A ring of 19 squares around 1/3 of a flux quantum

· A · · · ·
B C D E F ·
G H ○ ○ I ·
J K L M N O
· P Q R S ·

A flux f = 1/3 threads the hole ○, and the lettered unit squares are field-free, with Neumann walls. Bound the lowest eigenvalue λ₁ of the continuum magnetic Laplacian.

Bounds, including those on the difference between two levels, are rounded outwards (lower ones down, upper ones up). Gaps and that difference come from the printed bounds.

For an upper bound, let ψ have constant modulus, and let its phase change only across the strips from the hole to the outside: D, E and I of length 1; GH, LQ and MR of length 2. They add like resistors, to Σ1/length = 9/2, so λ₁ ≤ (2π/3)²/(19×9/2) ≤ 0.0514.

From below, split ψ into its means on the squares and a remainder, which costs at least π². That gives 1/λ₁ ≤ 1/a + 1/π², where a is the lowest level of the squares' graph Laplacian, with the phase 2π/3 on KL and PQ. Less 0.0263, that matrix has these Gaussian pivots:

square | neighbours | diagonal | pivot
A | C | 0.9737 | 0.974
B | C G | 1.9737 | 1.974
C | A B D H | 3.9737 | 2.440
D | C E | 1.9737 | 1.564
E | D F | 1.9737 | 1.334
F | E I | 1.9737 | 1.224
G | B H J | 2.9737 | 2.313
H | C G K | 2.9737 | 1.638
I | F N | 1.9737 | 1.128
J | G K | 1.9737 | 1.337
K | H J L P | 3.9737 | 1.974
L | K M Q | 2.9737 | 2.467
M | L N R | 2.9737 | 2.568
N | I M O S | 3.9737 | 2.681
O | N | 0.9737 | 0.601
P | K Q | 1.9737 | 1.339
Q | L P R | 2.9737 | 1.341
R | M Q S | 2.9737 | 1.292
S | N R | 1.9737 | 0.00046

All 19 are positive, so a > 0.0263 and λ₁ ≥ 0.0262. On Crouzeix–Raviart triangles of diameter h:

h | edges | Liu's bound | linear Ritz | gap/Ritz | time
1 | 128 | 0.0285 | 0.0356 | 20% | 20 ms
1/2 | 484 | 0.0303 | 0.0332 | 8.7% | 30 ms
1/4 | 1880 | 0.0311 | 0.0323 | 3.7% | 70 ms
1/8 | 7408 | 0.03148 | 0.03193 | 1.4% | 0.3 s

Given Liu's bound on a higher level, Lehmann–Goerisch with quartic elements encloses two.

f | graph bound | given | λ₁ | λ₂ | strips' bound
1/12 | 0.00174 | λ₃ ≥ 0.396 | 0.002108 to 0.002109 | 0.2404 to 0.2405 | π²/3078 ≤ 0.00321
1/6 | 0.00694 | λ₃ ≥ 0.431 | 0.008356 to 0.008357 | 0.2121 to 0.2122 | 2π²/1539 ≤ 0.0129
1/4 | 0.0152 | λ₃ ≥ 0.474 | 0.01846 to 0.01847 | 0.1803 to 0.1804 | π²/342 ≤ 0.0289
1/3 | 0.0262 | λ₃ ≥ 0.521 | 0.03170 to 0.03171 | 0.1501 to 0.1502 | 8π²/1539 ≤ 0.0514
5/12 | 0.0376 | λ₃ ≥ 0.568 | 0.04581 to 0.04583 | 0.1254 to 0.1255 | 25π²/3078 ≤ 0.0802
1/2 | 0.0437 | λ₃ ≥ 0.602 | 0.05334 to 0.05335 | 0.1143 to 0.1144 | 2π²/171 ≤ 0.116

At f = 1/2 they avoid crossing by 0.0609 to 0.0611, and the lower quartic state has these probabilities, in percent and uncertified:

  · 4.9   ·   ·   ·   ·
6.2 4.9 2.0 0.2 0.3   ·
6.9 6.3   ○   ○ 2.0   ·
7.6 7.5 7.3 6.1 4.8 4.8
  · 7.9 7.5 6.8 6.0   ·